Is there a complete gap above band 2 of a rectangular lattice with plane group pg?

An atom in the infinite continuum has H = −∇² + V with

V = 0.6 cos x + 0.8 sin x cos y + 0.6 sin 2y.

The coordinates are the phases bᵢ·r of the cell's reciprocal basis, so ∇² = ∂x² + 0.5∂y², with energies in units of ħ²b₁²/2m. Reciprocal vectors G = (h, j) have integer entries, and |G|² = h² + 0.5j². Bound Δ = min E₃(k) − max E₂(k), over the whole Brillouin zone of the primitive cell.

Bounds are rounded outwards (lower ones down, upper ones up), and squared distances are rounded up. Percentages and bounds on Δ come from the printed numbers, unless marked “before rounding” or “by slope”.

Term by term V ≥ −(0.6×1 + 0.8×1 + 0.6×1) = −2, and subdividing the cell proves V ≥ v = −1.46. Treated as separate oscillators (uncertified), the wells give Δ ≈ 1.3.

well at (in units of π) | per primitive cell | V | curvatures κ | quanta √(2κ) | lowest level
(0.74, 0.80) | 2 | −1.45 | 0.790, 1.47 | 1.26, 1.71 | 0.04

Symmetry and time reversal leave 1/4 of the zone, a quadrilateral with corners Γ = (0, 0), Y = (0, 1/2), X = (1/2, 0) and S = (1/2, 1/2), where |k|² ≤ 3/8. Plane waves up to a cutoff give upper bounds. On the rest H(k) ≥ d(G) = (|G| − |k|max)² − 1.46. If every d exceeds 0.9, subtracting Σ V|G⟩⟨G|V/(d − 0.9) over them (Schur) gives a lower matrix, whose levels below 0.9 are lower bounds at every k. Where a coarse search puts the edges, the two matrices give:

G² up to | waves | least d | E₂ at X | E₃ at X
2 | 11 | (√3 − 0.612)² − 1.46 ≈ −0.2 | ≤ 0.011, no lower bound | ≤ 0.462, no lower bound
5.5 | 27 | (√6 − 0.612)² − 1.46 ≈ 1.9 | [−0.107, −0.068] | [0.4015, 0.4061]
11 | 51 | (√12 − 0.612)² − 1.46 ≈ 6.7 | [−0.07685, −0.07668] | [0.404531, 0.404595]
22 | 101 | (√24 − 0.612)² − 1.46 ≈ 16.9 | [−0.076773, −0.076772] | [0.404558, 0.404559]

With 101 waves, the symmetry points and corners show that Δ ≤ 0.405 + 0.077 = 0.482:

k | levels for V = 0 | lower bands, roughly | E₂ | E₃
Γ | 0, 1/2 (×2) | −0.33 | [−0.101, −0.100] | [0.486, 0.487]
Y | 1/8 (×2), 9/8 (×6) | −0.24 | [−0.243, −0.242] | [0.770, 0.771]
X | 1/4 (×2), 3/4 (×4) | −0.28 | [−0.077, −0.076] | [0.404, 0.405]
S | 3/8 (×4) | −0.19 | [−0.193, −0.192] | [0.492, 0.493]

In between, use that H(k) − |k|² is affine in k. Cut the domain into six cells and freeze the two lowest states of each centre. Their top Ritz value is at least E₂ and convex in k, so the corners prove E₂ ≤ −0.029:

corners | top Ritz value there
Γ, Y, (1/4, 1/4) | −0.029, −0.201, −0.111
Γ, (1/4, 0), (1/4, 1/4) | −0.067, −0.069, −0.097
(1/4, 0), X, (1/4, 1/4) | −0.069, −0.029, −0.091
(1/4, 1/4), Y, S | −0.119, −0.185, −0.107
(1/4, 1/4), X, (1/2, 1/4) | −0.083, −0.035, −0.099
(1/4, 1/4), (1/2, 1/4), S | −0.095, −0.100, −0.162

For E₃, cut the domain afresh, and in each cell add to the lower matrix a large multiple of the projector on the centre's two lowest states. That has rank two, so the least eigenvalue μ is still at most E₃. For any point c, μ − |k − c|² is concave in k, so its least value at the corners bounds the whole cell. With rounded entries this gives E₃ ≥ 0.375:

corners | μ there | c | squared distance to c | least difference
Γ, Y, (1/4, 1/4) | 0.427, 0.741, 0.495 | (0.03, 0.03) | 0.002, 0.112, 0.073 | 0.422
Γ, (1/4, 0), (1/4, 1/4) | 0.475, 0.446, 0.489 | (0.18, 0) | 0.033, 0.005, 0.037 | 0.441
(1/4, 0), X, (1/4, 1/4) | 0.446, 0.375, 0.478 | X | 0.063, 0, 0.094 | 0.375
(1/4, 1/4), Y, S | 0.498, 0.737, 0.415 | (0.49, 0.49) | 0.087, 0.241, 0.001 | 0.411
(1/4, 1/4), X, (1/2, 1/4) | 0.473, 0.385, 0.414 | (0.49, 0.01) | 0.087, 0.001, 0.029 | 0.384
(1/4, 1/4), (1/2, 1/4), S | 0.484, 0.413, 0.467 | (1/2, 1/4) | 0.063, 0, 0.032 | 0.413

Conversely, E₂ ≥ −0.076773 at X and E₃ ≤ 0.404559 there too, so Δ ≤ 0.481332. The slack is the distance to that, as a share of its size. Now bisect the worst cell repeatedly, each half keeping its parent's bound if that is better. Here the corner values and distances aren't rounded. For comparison, the last column uses only that √(E + 1.46) has slope at most 1 in k, with at least as many cells.

cells | max E₂ ≤ | min E₃ ≥ | Δ ≥ | slack | time | Δ ≥, by slope
2 + 2 | 0.047 | 0.291 | 0.244 | 49% | 30 ms | −1.252
6 + 6 | −0.029 | 0.375 | 0.404 | 16% | 0.1 s | −0.438
24 + 24 | −0.0743 | 0.4044 | 0.4787 | 0.55% | 0.5 s | 0.044
100 + 24 | −0.076772 | 0.404497 | 0.481269 | 0.013% | 0.9 s | 0.304

So 0.481269 ≤ Δ ≤ 0.481332, and the gap is complete. Before rounding, the cutoff's uncertainty in the two levels behind the upper bound makes up under 1% of this interval. Discarding the cells whose bounds rule them out puts the maximum within 0.0031 of X and the minimum within 0.016 of X, up to symmetry. The oscillator estimate is about 2.7 times the gap.

The same proof at other depths gives:

V scaled by | max E₂ | min E₃ | Δ
0.25 | [0.442, 0.443] | [0.418, 0.420] | [−0.025, −0.022]
0.5 | [0.292, 0.295] | [0.445, 0.447] | [0.150, 0.155]
0.75 | [0.118, 0.119] | [0.441, 0.443] | [0.322, 0.325]
1 | [−0.076773, −0.076772] | [0.404497, 0.404559] | [0.481269, 0.481332]

The gap opens between 0.25 and 0.5 times this depth.